A random-field ferromagnet on the square-kagome lattice, repeating every 24 sites

The infinite square-kagome lattice has sites (−1,−1), (1,−1), (−1,1), (1,1) of type A and (3,0), (0,3) of type B, repeated with periods (6,0) and (0,6), with metric R² = x² + y². Spins σ = ±1 have H = −Σ J σσ′ − Σ η σ, with bonds on the pairs at R² = 4 and those at 5. The couplings have periods (12,0) and (0,12). A cell's sites are a (−1,−1), b (1,−1), c (5,−1), d (7,−1), e (3,0), f (9,0), g (−1,1), h (1,1), i (5,1), j (7,1), k (0,3), l (6,3), m (−1,5), n (1,5), o (5,5), p (7,5), q (3,6), r (9,6), s (−1,7), t (1,7), u (5,7), v (7,7), w (0,9), x (6,9). Two letters name a bond, which may cross into the next cell. Unless listed, J = 1 and η = 0.

Sample 1: η = −1 on b, q; η = 1 on h; η = 2 on d, l, p, s; η = −3 on e; η = 3 on w; η = −4 on c, f, v.
Sample 2: η = −1 on a, i, m; η = 1 on f, k; η = −2 on c, t; η = 2 on h, j, u, v; η = −3 on p, q; η = 4 on x.
Sample 3: η = −1 on d, v; η = 1 on a, m, q; η = 2 on s; η = 3 on b, j; η = −4 on f, k, r; η = 4 on e, t, u.
Sample 4: η = −1 on u; η = 1 on f, s, t, w; η = 2 on l; η = −3 on v, x; η = −4 on e, g, o; η = 4 on a, b, r.

Bound each sample's ground-state energy per cell, E₀, over all configurations of the infinite lattice.

Per cell, E = −S + 2W, where S is the sum of the strengths |J| and |η|, and W is that sum over the broken (positive) terms. A path of bonds between opposite fields, written [a…b], must break a bond or an end's field. If such paths are weighted so that those through each term add to at most its strength, their total weight is at most W. Those tried here repeat no letter and have at most 6 terms.

Sample 1 has S = 77. Its shortest candidates have 3 terms ([bh], [bw], [cd], [df], [eh], [pv]), and the best weights give W ≥ 5. Breaking cd, df, pv, b, h in every cell (a single letter is a field) would pay for these, but gives [cil] no break. Allowing up to 4, 5, 6 terms (28, 82, 208 candidates) gives 10, 11, 12.
The certificate puts weight 1 on [bw], [cd], [df], [eh], [pv], [eil], [fjl], [faw], [qtw], [srv], [pouv], [fgkms]. So E₀ ≥ −77 + 2·12 = −53.
Setting σ = −1 on the whole cell breaks d, h, l, p, s, w, so W = 12 and E₀ = −53. The shortest paths proved 42% of W.

Sample 2 has S = 75. Its shortest candidates have 3 terms ([af], [cx], [ij], [km], [pv], [qu]), and the best weights give W ≥ 6. Breaking af, cx, ij, km, pv, qu in every cell would pay for these, but gives [agh] no break. Allowing up to 4, 5 terms (36, 114 candidates) gives 11, 12.
The certificate puts weight 1 on [af], [cx], [ij], [pv], [qu], [cdx], [hkm], [jlp], [knq], [prv], [qou], [hbwt]. So E₀ ≥ −75 + 2·12 = −51.
Setting σ = +1 only on u, v, x breaks cx, dx, ou, pv, qu, rv, f, h, j, k, so W = 12 and E₀ = −51. The shortest paths proved 50% of W.

Sample 3 has S = 85. Its shortest candidates have 3 terms ([af], [dj], [fj], [km], [mr], [rs], [uv]), and the best weights give W ≥ 6. Breaking af, dj, fj, rs, uv, m in every cell would pay for these, but gives [agf] no break. Allowing up to 4, 5 terms (29, 95 candidates) gives 12, 14.
The certificate puts weight 1 on [fj], [km], [rs], [agf], [baf], [dce], [ehk], [fdj], [knt], [rvu], [rms], [uxv], [bhgk], [qopr]. So E₀ ≥ −85 + 2·14 = −57.
Setting σ = +1 on the whole cell breaks d, f, k, r, v, so W = 14 and E₀ = −57. The shortest paths proved 43% of W.

Sample 4 has S = 85. Its shortest candidates have 3 terms ([ag], [be], [fg], [lo], [rv]), and the best weights give W ≥ 5. Breaking ag, be, fg, lo, rv in every cell would pay for these, but gives [bhg] no break. Allowing up to 4, 5, 6 terms (25, 94, 293 candidates) gives 10, 12, 13.
The certificate puts weight 1 on [ag], [be], [lo], [rv], [afg], [bhe], [eil], [fdx], [rpv], [gkms], [uqtw], [ghknt], [oqnmr]. So E₀ ≥ −85 + 2·13 = −59.
Setting σ = +1 only on a, b, r, s, t, w breaks af, ag, be, bh, mr, ms, nt, pr, qt, rv, f, l, so W = 13 and E₀ = −59. The shortest paths proved 38% of W.

All this took 0.2 s, with the cell's paths already listed.